Second-order bounds on the dipole moment μ_z of HSiP

HSiP is linear, in the order H–Si–P along z. It has Si–H = 1.49 Å and Si–P = 1.96 Å. Ĥ is the Coulomb Hamiltonian of 10 electrons (20 more are frozen) in 9 orbitals: 7σ² 8σ² 9σ² 3π⁴ of Hartree–Fock (RHF) in cc-pVDZ, and the 4 virtual combinations closest to the STO-3G space. Its rounded integrals define a finite-basis problem, not the continuum one. Energies are in Eh, with totals counted from E(RHF) = −630.169 Eh. The Fock levels are 7σ −0.810 (58% on P), 8σ −0.639, 9σ −0.423 (65% on P), 3π −0.321 (59% on P), 4π 0.162 (59% on Si), 10σ 0.203 (39% on Si) and 11σ 0.670 (55% on Si). Percentages are uncertified weights of orbitals on atoms and, below, of vectors in excitations i → a of the RHF determinant (only the largest are listed).

ψ is the lowest of 1436 ¹A₁ states (in C₂v), and A is the dipole moment μ_z, Σqz over all charges q, about the centre of nuclear charge (in D). Operators are projected on these states. Enclose ⟨A⟩ in ψ with a width quadratic in the error of the trial states φ: configuration interaction truncated by excitation rank. A sharp floor under the second level may be used. Bounds are rounded outwards. Widths are taken from the printed bounds; other table entries, intermediate steps and diagnostics use unrounded values.

As exceptions, shares of the width and ratios quoted in the text come from the printed numbers. The bound s on the sine of φ's angle to ψ is rounded up.

The one-electron matrix of A has the rounded eigenvalues −8.02, −4.38 (×2), −2.71, 1.96, 3.98 (×2), 7.2, 11.99, and the frozen electrons add −4.77. Filling the unrounded ones from either end with 5 pairs gives A₋ = −39.9 ≤ A ≤ A₊ = 53.5. The second ¹A₁ level (93% 3π → 4π), rounded down, is β = 0.141. A verified Cholesky factorization of Ĥ − β plus a rank-one term proves that only ψ lies below it (this step needs the whole matrix, and is not timed below). Let E and a be the means in φ, r = (Ĥ − E)φ, σ = ‖r‖ and f = (A − a)φ. By Temple and Eckart, the sine of φ's angle to ψ is at most s = σ/√(σ² + (β − E)²).

For x ⊥ φ, subtracting [Ĥ, |x⟩⟨φ| − |φ⟩⟨x|] from A leaves ⟨A⟩ unchanged since ψ is an eigenstate (the hypervirial theorem). In φ, the mean becomes a′ = a − 2⟨r, x⟩ and the spread ρ = ‖f − Kx‖, where K is Ĥ − E projected off φ. Splitting ψ along and across φ then puts ⟨A⟩ between a′ ∓ 2sρ + s²(A∓ − a′ ∓ 2σ‖x‖), and solving Kx ≈ f removes the term linear in s.

CISDTQ5 has E = −0.0960 and σ = 0.02154, so s = 0.02154/√(0.02154² + 0.2370²) ≈ 0.091. It has a = −2.416, ‖f‖ = 8.096 and ⟨r, f⟩ = −0.000626. On f, K has mean 0.50094 and root mean square 0.51152, so the best multiple is x = (0.50094/0.51152²) f = 1.91 f, with ρ = 8.096×√(1 − (0.50094/0.51152)²) ≈ 1.64. With x minimizing ρ among m vectors f, Kf, …:
m | ms | ρ | ‖x‖ | a′ | 2sρ | lower | upper
0 | – | 8.10 | 0 | −2.416 | 1.47 | −4.2 | −0.4
1 | 5 | 1.64 | 15.5 | −2.414 | 0.297 | −3.1 | −1.6
2 | 11 | 1.03 | 16.1 | −2.410 | 0.187 | −3.0 | −1.7
4 | 18 | 0.369 | 16.6 | −2.410 | 0.0668 | −2.79 | −1.87
8 | 27 | 0.0646 | 16.7 | −2.410 | 0.0117 | −2.74 | −1.93
16 | 41 | 0.00152 | 16.7 | −2.410 | 0.000275 | −2.73 | −1.94
32 | 68 | 1.60×10⁻⁷ | 16.7 | −2.410 | 2.89×10⁻⁸ | −2.73 | −1.94

At m = 8 the bounds are −2.410 − 0.0117 − 0.00819×(37.49 + 0.72) and −2.410 + 0.0117 + 0.00819×(55.91 + 0.72). The two terms in ρ are then 2.9% of the width, against 77% at m = 0. The last x is 47% 3π → 4π, 32% 9σ → 10σ and 5.2% 9σ 3π² → 4π² 10σ, and its largest contributions to a′ − a are 0.0031 (9σ² 3π⁴ → 4π⁴ 10σ²), 0.00074 (9σ² 3π⁴ → 4π⁴ 10σ 11σ) and 0.00067 (8σ 9σ 3π⁴ → 4π⁴ 10σ 11σ).

Diagonalization gives −2.410, from which these errors are counted. Each row uses the first m within 15% of its best width, and the last column divides its width by 0.586, the distance from RHF's −2.996 to the uncertified true −2.410 (A₋ or A₊ marks a bound no better than that):
φ | dimension | σ | s | error of a | of the last a′ | width at m = 0 | m used | lower | upper | relative width
RHF | 1 | 0.325 | 0.918 | −0.59 | 0.27 | 93 | 0 | A₋ | A₊ | 160
CISD | 78 | 0.124 | 0.476 | 0.019 | −0.021 | 39 | 2 | −14 | 13 | 46
CISDT | 298 | 0.112 | 0.439 | −0.13 | −0.0031 | 34 | 2 | −12 | 11 | 39
CISDTQ | 751 | 0.0309 | 0.130 | 0.017 | −0.0015 | 5.9 | 4 | −3.2 | −1.3 | 3.2
CISDTQ5 | 1163 | 0.0215 | 0.0905 | −0.0064 | −0.00025 | 3.8 | 8 | −2.74 | −1.93 | 1.4
CISDTQ56 | 1380 | 0.00357 | 0.0151 | 0.00016 | −9.2×10⁻⁶ | 0.52 | 16 | −2.419 | −2.396 | 0.039

For RHF the commutator gains less than 15%. From CISD to CISDTQ56, s falls 32-fold, the plain width 75-fold and the corrected one 1200-fold. The RHF value, −2.9956, is first excluded by CISDTQ5, and CISDTQ56 proves that correlation in this space raises ⟨A⟩ by 0.576 to 0.600 D. ⟨A⟩ is negative, as CISDTQ is the first to prove, so that the P end is the negative one. Of the uncertified shift, 0.586, changes of occupation (chiefly 8σ −0.025, 9σ −0.037, 3π −0.130, 4π +0.137 and 10σ +0.051) supply 0.432. The other 0.154 is off-diagonal, A_pq times the density matrix, with its largest terms from 3π–4π (4×4.09×0.0224 ≈ 0.37) and 8σ–10σ (2×1.48×(−0.0213) ≈ −0.063).

Changing Si–P from 1.96 Å, with new orbitals, CISDTQ56 gives:
Si–P | RHF | range | s | m | ρ | a′ | lower | upper
1.70 Å | −2.94 | [−36.7, 48.6] | 0.0071 | 16 | 0.00062 | −2.5471 | −2.5489 | −2.5445
2.30 Å | −3.1 | [−45, 61] | 0.037 | 8 | 0.12 | −2.15 | −2.22 | −2.05
2.60 Å | −3.44 | [−49, 68] | 0.062 | 8 | 0.24 | −1.99 | −2.20 | −1.69
3.10 Å | −4.9 | [−56, 80] | 0.093 | 8 | 0.39 | −1.9 | −2.5 | −1.1

So ⟨A⟩ rises at each step up to 2.30 Å.